Moment hierarchy for the spin-1/2 Heisenberg model on the pendant-spin NbO net, J = (1, 0.4)

Spins 1/2 sit on the infinite NbO net with one extra site hanging from every site. Its 3D cell has six sites (A1 to A3, B1 to B3), and A2(−1,−1,0) is A2 shifted by (−1,−1,0) cells. Each cell's nine bonds form two symmetry classes:
class 1, J₁ = 1: A1–A2, A1–A2(−1,−1,0), A1–A3(−1,0,0), A1–A3(0,0,1), A2–A3, A2–A3(0,1,1) (making a connected net)
class 2, J₂ = 0.4: A1–B1, A2–B2, A3–B3 (to the pendant sites, making dimers)
H = Σ J Sᵢ·Sⱼ counts each bond once, with ħ = 1. Bound the ground-state energy per site, e.

Bounds and proved ranges are rounded outwards (lower ends down, upper ends up), and a tiny safety margin can shift even round values. Gaps and percentages come from the printed numbers.

Let c₁, c₂ be the means of ⟨S·S⟩ over each class. Then e = c₁ + 0.2 c₂. Squares give a first bound. Their four-spin terms cancel by S×S = iS, and an unbonded pair is given its extreme S·S.
Let S be A1's spin, and L₁ the sum over A2, A2(−1,−1,0), A3(−1,0,0), A3(0,0,1) and L₂ the spin of B1. For U = −3.35 S − 0.5 L₁ − 0.38 L₂ + iS×(L₁ + 0.77 L₂) and V = 1.67 + S·(L₁ + 0.77 L₂),
  0 ≤ U†·U + V² = 11.205775 + 11.39 S·L₁ + 9.0987 S·L₂ + L₁² + 1.535 L₁·L₂ + 0.589075 L₂².
On average S·L₁ = 4c₁, S·L₂ = c₂, L₁² ≤ 6, L₁·L₂ ≤ 1 and L₂² = 0.75, so 45.56 c₁ + 9.0987 c₂ ≥ −3069213/160000.
Multiplying by 0.02195 gives e ≥ −0.42106 + R, with the remainder R = −0.00005 c₁ + 0.00029 c₂ (rounded away from zero). Since c₁ ≤ 1/4 and c₂ ≥ −3/4, R ≥ −0.00023. So e ≥ −0.4213.

Any state bounds e from above. These repeat a unit along the given cell vectors, perhaps with commuting or disjoint gates on top, so that interval arithmetic can evaluate them on the infinite lattice.
optimized unit | repeated by | e ≤
twelve unentangled spins | (1,1,0) (1,0,1) (0,1,1) | −0.3 + 10⁻⁶
twelve spins with 18 commuting gates exp(−iθSᶻSᶻ), one a bond, in local axes | (1,1,0) (1,0,1) (0,1,1) | −0.3718
one 12-site cluster | (1,1,0) (1,0,1) (0,1,1) | −0.3453
one 16-site and eight 1-site clusters joined by four 4-site gates | (1,1,2) (1,−1,0) (0,1,−1) | −0.3683

The matrix ⟨P†Q⟩ over any list of operators is positive semidefinite in every state. A ground state averaged over symmetries keeps its energy, so entries can be equated under translations and 48 point operations, and many vanish or coincide by spin symmetries and time reversal. Optimizing over the remaining entries, or moments, is a semidefinite program, whose dual certificate is verified in interval arithmetic. Lists are centred on A1 and B1, with 1 included, and reach is the sum of an operator's sites' distances from the centre, in bonds. For example, with A1, A2, B1 as sites 0 to 2, the matrix's real part, summed over components, includes
P \ Q | S₀ | S₁ | S₂ | iS₀×S₁ | iS₀×S₂
S₀ | 3/4 | c₁ | c₂ | −c₁ | −c₂
S₁ | c₁ | 3/4 | ⟨S₁·S₂⟩ | c₁ | 0
S₂ | c₂ | ⟨S₁·S₂⟩ | 3/4 | 0 | c₂
iS₀×S₁ | −c₁ | c₁ | 0 | 3/8 − (1/2)c₁ | (1/2)⟨S₁·S₂⟩
iS₀×S₂ | −c₂ | 0 | c₂ | (1/2)⟨S₁·S₂⟩ | 3/8 − (1/2)c₂

rung | operators added (how many at each centre) | moments | e ≥ | relative gap to −0.3718 | uncertified c₁, c₂ | seconds
1 | Sᵢ to reach 1 (6+2) | 5 | −0.9001 | 142% | −0.75, −0.75 | <0.1
2 | Sᵢ to reach 4 (140+62) | 130 | −0.9001 | 142% | −0.75, −0.75 | 0.2
3 | Sᵢ·Sⱼ on bonds to reach 7 (173+69) | 313 | −0.5836 | 57% | −0.49, −0.47 | 0.8
4 | Sᵢ×Sⱼ on bonds to reach 5 (69+21) | 467 | −0.4035 | 8.5% | −0.34, −0.33 | 1
5 | rank-2 SᵢSⱼ on bonds to reach 5 (69+21) | 467 | −0.4035 | 8.5% | −0.34, −0.33 | 1
6 | products of spins two steps apart to reach 2 (78+12) | 939 | −0.3909 | 5.1% | −0.33, −0.31 | 2
7 | three-spin products to reach 2 (40+0) | 1225 | −0.3894 | 4.7% | −0.33, −0.31 | 3
8 | Sᵢ×Sⱼ on bonds to reach 7 (173+69); rank-2 SᵢSⱼ on bonds to reach 7 (173+69); three-spin products to reach 5 (200+40) | 2837 | −0.3874 | 4.2% | −0.33, −0.31 | 22
Rank 2 is the symmetric traceless part of the tensor product, and pairs two steps apart get all three products. Three-spin products live on connected triples, as Sᵢ(Sⱼ·Sₖ) and Sᵢ·(Sⱼ×Sₖ). The levels of a three-arm star require 2c₁ + c₂ ≥ −1.25, but rungs 1, 2 and 3 have −2.25, −2.25 and −1.45. Rung 4 has −1.01.

Starting from rung 7's −0.3894, each group of operators is either dropped or extended by one shell, and the extensions' gains were used to choose rung 8:
operators | e ≥ if dropped | next reach (how many) | moments | e ≥ if extended
Sᵢ | −0.3999 | not run | – | –
Sᵢ·Sⱼ on bonds | −0.3895 | not run | – | –
Sᵢ×Sⱼ on bonds | −0.3960 | 7 (173+69) | 1678 | −0.3886
rank-2 SᵢSⱼ on bonds | −0.3894 | 7 (173+69) | 1678 | −0.3894
products of spins two steps apart | −0.3934 | 4 (318+78) | 2335 | −0.3889
three-spin products | −0.3909 | 3 (104+16) | 1413 | −0.3885
Dropping Sᵢ costs most, 0.0105 or 60% of that rung's gap. Adding Sᵢ·Sⱼ on bonds gained 0.3165 at first, but only 0.0001 of that is lost by dropping them now.

Rung 8 raises the −0.4213 worked out above to −0.3874, with a separate certificate that isn't printed. So −0.3874 ≤ e ≤ −0.3718, which is 0.0718 to 0.0874 below the unentangled state's −0.3. Quantum Monte Carlo on 1296 sites at temperature 1/40 gives an uncertified −0.3781 ± 0.0001, 60% of the way from the lower bound to the upper. Minimizing and maximizing a mean under rung 7 and e ≤ −0.3718 bounds it too.
symmetry-averaged mean | rung 8, uncertified | best trial state | proved range
c₁ | −0.325 | −0.311 | −0.342 to −0.281
c₂ | −0.312 | −0.306 | −0.450 to −0.152
S·S on A1–A3 (2 steps) | 0.195 | not run | 0.110 to 0.238
S·S on A1–B2 (2 steps) | 0.223 | not run | 0.104 to 0.245
S·S on A1–A1(1,0,0) (3 steps) | −0.187 | not run | −0.268 to −0.056
S·S on A1–B3 (3 steps) | −0.227 | not run | −0.291 to −0.042
S·S on A1–A1(0,1,1) (4 steps) | 0.184 | not run | not run

At other values of J₂, rung 7 and a state with commuting gates, its repeating unit and angles chosen afresh for each row, give these bounds, beside the rung's uncertified means:
J₂ | e ≥ | e ≤ | relative gap | c₁ | c₂ | S·S on A1–A3
−0.2 | −0.3596 | −0.3414 | 5.3% | −0.34 | 0.20 | 0.20
0 | −0.3422 | −0.3197 | 7.0% | −0.34 | 0.00 | 0.19
0.2 | −0.3616 | −0.3435 | 5.3% | −0.34 | −0.25 | 0.20
0.6 | −0.4232 | −0.4046 | 4.6% | −0.31 | −0.37 | 0.19
0.8 | −0.4626 | −0.4419 | 4.7% | −0.29 | −0.42 | 0.18
1.2 | −0.5574 | −0.5299 | 5.2% | −0.24 | −0.53 | 0.14